A quantum dot of 18 unit cubes in three layers

Layer 1:
· A · ·
B C D E
F G H I
· · · ·

Layer 2:
· J · ·
K L M N
O P · ·
Q · · ·

Layer 3:
· R · ·
· · · ·
· · · ·
· · · ·

Layers are stacked along z, with x to the right and y up the page. Bound the lowest eigenvalue λ of the continuum −∇² in the union of A to R, with ψ = 0 on its surface. Which shared faces matter most to the lower bound?

Bounds are rounded outwards (lower ones down, upper ones up). Gaps and losses come from the printed bounds.

Enlarging the dot lowers λ, so the enclosing 4×4×3 box gives λ ≥ π²(1/16 + 1/16 + 1/9) ≥ 2.330. The ball of the same volume 18, with a radius just under 1.6258, lies lower too (Faber–Krahn), so λ ≥ π²/1.6258² ≥ 3.733. Along a wall-to-wall chord of length ℓ, the kinetic energy is at least π²/ℓ² per unit probability. Summed over the axis-parallel chords through a point, 1/ℓ² is 1/16 + 1/9 + 1/4 = 61/144 in C, G, K and L; 1/16 + 1/4 + 1/4 = 9/16 in B, D, E and F; 1/9 + 1/4 + 1/4 = 11/18 in O and P; 1/9 + 1/9 + 1 = 11/9 in A and J; 1/16 + 1/4 + 1 = 21/16 in H, I, M and N; 1/9 + 1 + 1 = 19/9 in Q and R. So λ ≥ 61π²/144 ≥ 4.180.

A plane section, which costs at least its own lowest level (certified separately), can replace two of the chords. Each cube then pays for its section and for the chord normal to it.

normal | sections and their lower bounds | a cheapest cube | λ ≥
x | ACGJLPR 3.47; BFKOQ 4.69; DHM, EIN 9.58 | C: 3.47 + π²/16 | 4.08
y | BCDEKLMN 3.08; FGHIOP 4.69; AJR 10.96; Q 19.73 | C: 3.08 + π²/9 | 4.17
z | ABCDEFGHI 2.88; JKLMNOPQ 4.16; R 19.73 | A: 2.88 + π²/9 | 3.97

The inscribed 2×2×2 box BCFGKLOP gives λ ≤ 3π²/4 ≤ 7.403. A better trial state mixes the normalized ground states of four boxes, each extended by zero: u₁ on BCFGKLOP (2×2×2, level 7.403), u₂ on BCDEFGHI (4×2×1, level 12.96), u₃ on BCDEKLMN (4×1×2, level 12.96) and u₄ on ACGJLP (1×3×2, level 13.44). Where they overlap, (∫uᵢuⱼ, ∫∇uᵢ·∇uⱼ) is (0.360, 2.00) for u₁u₂, u₁u₃ and u₂u₃; (0.486, 2.94) for u₁u₄; (0.281, 1.18) for u₂u₄; (0.415, 1.74) for u₃u₄. These are rounded to the safe side, and ψ = 20u₁ + 3u₂ + 3u₃ + 3u₄ has ∫ψ² ≥ 590.728 and ∫|∇ψ|² ≤ 4236.8, so λ ≤ 7.173.

Hersch's method gives each shared face its own number p, and adds p∫ψ² over that face to the energy on one side and −p∫ψ² on the other, which changes nothing in total. Each cube then separates into intervals with these Robin coefficients at their ends (∞ at walls), and λ is at least the lowest cube's level. The table gives each interval's two coefficients and its ground state, with rounded constants and coordinates measured within the cube, and adds up the exact levels, each rounded down.

cube | x ends: ground state | y | z | level ≥
A | (∞, ∞): sin(πx) | (−2.5, ∞): sinh(2.46(1−y)) | (∞, 0.1): sin(1.63z) | 9.86 − 6.08 + 2.66 = 6.44
B | (∞, −0.7): sin(0.921x) | (0.1, ∞): sin(1.63(1−y)) | (∞, 0.1): sin(1.63z) | 0.84 + 2.66 + 2.66 = 6.16
C | (0.7, 1.4): cos(1.31x − 0.49) | (0.3, 2.5): sin(1.31(1−y) + 0.48) | (∞, 0.1): sin(1.63z) | 1.71 + 1.72 + 2.66 = 6.09
D | (−1.4, 1.8): sinh(1.38(1−x) + 1.0) | (1.2, ∞): sin(2.09(1−y)) | (∞, 0.7): sin(1.92z) | −1.90 + 4.37 + 3.68 = 6.15
E | (−1.8, ∞): sinh(1.68(1−x)) | (1.4, ∞): sin(2.15(1−y)) | (∞, 1.4): sin(2.15z) | −2.82 + 4.61 + 4.61 = 6.40
F | (∞, −0.3): sin(1.35x) | (∞, −0.1): sin(1.50y) | (∞, −0.2): sin(1.43z) | 1.82 + 2.26 + 2.05 = 6.13
G | (0.3, 1.7): cos(1.20x − 0.24) | (∞, −0.3): sin(1.35y) | (∞, 0.2): sin(1.69z) | 1.44 + 1.82 + 2.85 = 6.11
H | (−1.7, 1.7): exp(−1.7x) | (∞, −1.2): sinh(0.790y) | (∞, ∞): sin(πz) | −2.89 − 0.63 + 9.86 = 6.34
I | (−1.7, ∞): sinh(1.55(1−x)) | (∞, −1.4): sinh(1.14y) | (∞, ∞): sin(πz) | −2.42 − 1.31 + 9.86 = 6.13
J | (∞, ∞): sin(πx) | (−2.3, ∞): sinh(2.25(1−y)) | (−0.1, 3.6): sin(1.17(1−z) + 0.31) | 9.86 − 5.06 + 1.37 = 6.17
K | (∞, −0.6): sin(1.05x) | (0.2, ∞): sin(1.69(1−y)) | (−0.1, ∞): sin(1.50(1−z)) | 1.10 + 2.85 + 2.26 = 6.21
L | (0.6, 2.1): sin(1.39(1−x) + 0.59) | (0.5, 2.3): sin(1.38(1−y) + 0.54) | (−0.1, ∞): sin(1.50(1−z)) | 1.93 + 1.90 + 2.26 = 6.09
M | (−2.1, 1.7): cosh(2.11(1−x) + 1.1) | (∞, ∞): sin(πy) | (−0.7, ∞): sin(0.921(1−z)) | −4.44 + 9.86 + 0.84 = 6.26
N | (−1.7, ∞): sinh(1.55(1−x)) | (∞, ∞): sin(πy) | (−1.4, ∞): sinh(1.14(1−z)) | −2.42 + 9.86 − 1.31 = 6.13
O | (∞, −0.2): sin(1.43x) | (3.6, −0.2): sin(1.09y + 0.30) | (0.2, ∞): sin(1.69(1−z)) | 2.05 + 1.19 + 2.85 = 6.09
P | (0.2, ∞): sin(1.69(1−x)) | (∞, −0.5): sin(1.17y) | (−0.2, ∞): sin(1.43(1−z)) | 2.85 + 1.35 + 2.05 = 6.25
Q | (∞, ∞): sin(πx) | (∞, −3.6): sinh(3.59y) | (∞, ∞): sin(πz) | 9.86 − 12.93 + 9.86 = 6.79
R | (∞, ∞): sin(πx) | (∞, ∞): sin(πy) | (−3.6, ∞): sinh(3.59(1−z)) | 9.86 + 9.86 − 12.93 = 6.79

Hence λ ≥ 6.09, set by C, L and O, which beats the planes' 4.17. Subdividing tightens this. Each row below uses the optimal p on its grid for the lower bound, and Rayleigh–Ritz with piecewise triquadratic functions for the upper one. Graded parts grow as 1:3:5 from both ends.

parts per side | numbers p | functions | lower | upper | gap/upper | time
1 | 27 | 57 | 6.15 | 6.67 | 7.8% | 10 ms
2 equal | 324 | 763 | 6.26 | 6.58 | 4.9% | 60 ms
4 equal | 3024 | 7575 | 6.39 | 6.55 | 2.4% | 0.7 s
4 graded | 3024 | 7575 | 6.431 | 6.531 | 1.5% | 0.7 s
6 graded | 10692 | 27347 | 6.473 | 6.525 | 0.80% | 5.7 s

The undivided cubes give 6.155 with optimal p. Here one face at a time is held at p = 0, a plain Neumann cut, and the others are re-optimized.

face | size of its best p | λ ≥ | loss
A–C | 2.55 | 5.818 | 0.337
J–L | 2.32 | 5.848 | 0.307
L–M | 2.07 | 5.867 | 0.288
C–D | 1.47 | 5.929 | 0.226
O–Q | 3.69 | 6.019 | 0.136
G–H | 1.73 | 6.032 | 0.123
K–L | 0.69 | 6.063 | 0.092
B–C | 0.68 | 6.064 | 0.091
D–H | 1.23 | 6.095 | 0.060
L–P | 0.47 | 6.104 | 0.051
C–G | 0.32 | 6.124 | 0.031
D–M | 0.80 | 6.125 | 0.030
J–R | 3.69 | 6.132 | 0.023
G–P | 0.29 | 6.138 | 0.017

No other face costs more than the last row. The largest p, 3.69 at J–R (tied with one other), isn't the most needed: its two cubes hold 0.8% of the best trial state, and those of A–C hold 21%.